Slowest relaxation of a stirred mixture of 4 species

N particles react by
2A ⇌ 2D, k = 1 forward, 1 back
A + B ⇌ A + C, k = 3 forward, 6 back
A + B ⇌ B + C, k = 3 forward, 3 back
A + B ⇌ 2D, k = 3 forward, 6 back
A + D ⇌ 2C, k = 2 forward, 2 back
A + D ⇌ 2D, k = 2 forward, 2 back
2B ⇌ 2D, k = 3 forward, 12 back
at rates k·nn′/N, or k·n(n − 1)/N for like reactants. Bound the master equation's least nonzero decay rate Δ, over all compositions, as N → ∞.

All bounds are rounded outwards (lower ones down, upper ones up). The percentage width comes from the printed bounds.

Write dp/dt = −Hp/N. Detailed balance holds at A:B:C:D = 1:2:1:1, so H is similar to a sum of positive terms hᵢⱼ, one for each pair of particles. Two particles: H = [[2,0,0,0,0,0,0,−2], [0,9,−6,0,0,−3,0,−12], [0,−3,6,0,0,0,0,0], [0,0,0,4,0,0,−4,−4], [0,0,0,0,6,0,0,−24], [0,−3,0,0,0,3,0,0], [0,0,0,−2,0,0,4,0], [−2,−3,0,−2,−6,0,0,42]] on AA,AB,AC,AD,BB,BC,CC,DD; and H = 0 on any other pair. So a pair term has norm at most 46.779.

Upper bounds. The fractions obey a′ = −2a² − 6ab − 4ad + 3bc + 2c² + 10d², b′ = −6ab + 6ac − 6b² + 30d², c′ = 6ab − 6ac + 4ad − 3bc − 4c², d′ = 2a² + 6ab + 6b² + 2c² − 40d². Near an equilibrium, linear observables are eigenfunctions up to an error of order 1/√N, so each nonzero eigenvalue x of the linearized dynamics is at least Δ. Its matrix is minus the Jacobian. For example, by composition A:B:C:D,
1:2:1:1 has [[20,3,−10,−16], [6,30,−6,−60], [−10,−3,20,−4], [−16,−30,−4,80]]/5, x(25x³ − 750x² + 4992x − 8640) = 0, so Δ ≤ 2.7954.

Lower bounds. H² sums products of pair terms that coincide (≥ 0), share one particle (T) or are disjoint (R ≥ 0). If T + tR ≥ κH for n particles and some fixed t, averaging over the n-subsets of N particles gives T + tR(n − 3)/(N − 3) ≥ κH(N − 2)/(n − 2). For large N the left side is at most H², so Δ ≥ κ/(n − 2).

Lower bounds on Δ as n grows. Knabe's version uses only the n-particle gap ε and the pair term's norm, and the other columns are κ/(n − 2):
n | largest matrix | gap ε of H ≥ | Knabe (ε − 46.779)/(n − 2) | t = 0 | t = 1 | t = 100 | seconds
3 | 20 | 1.77 | none | fails (≈ −11) | fails (≈ −11) | fails (≈ −11) | 0.02
4 | 35 | 4.708 | none | fails (≈ −3.9) | fails (≈ −2.3) | 2.18 | 0.03
5 | 56 | 8.533 | none | fails (≈ −1.7) | 0.210 | 2.769 | 0.03
7 | 120 | 16.06 | none | 0.0802 | 2.29 | 2.7873 | 0.08
10 | 286 | 24.58 | none | 0.948 | 2.54 | 2.7912 | 0.3

So 2.7912 ≤ Δ ≤ 2.7954, a width of 0.15% of the upper bound. A worst state (uncertified) at n = 10, t = 100 has mean composition 22:40:20:18%, against 20:40:20:20% for the best equilibrium above.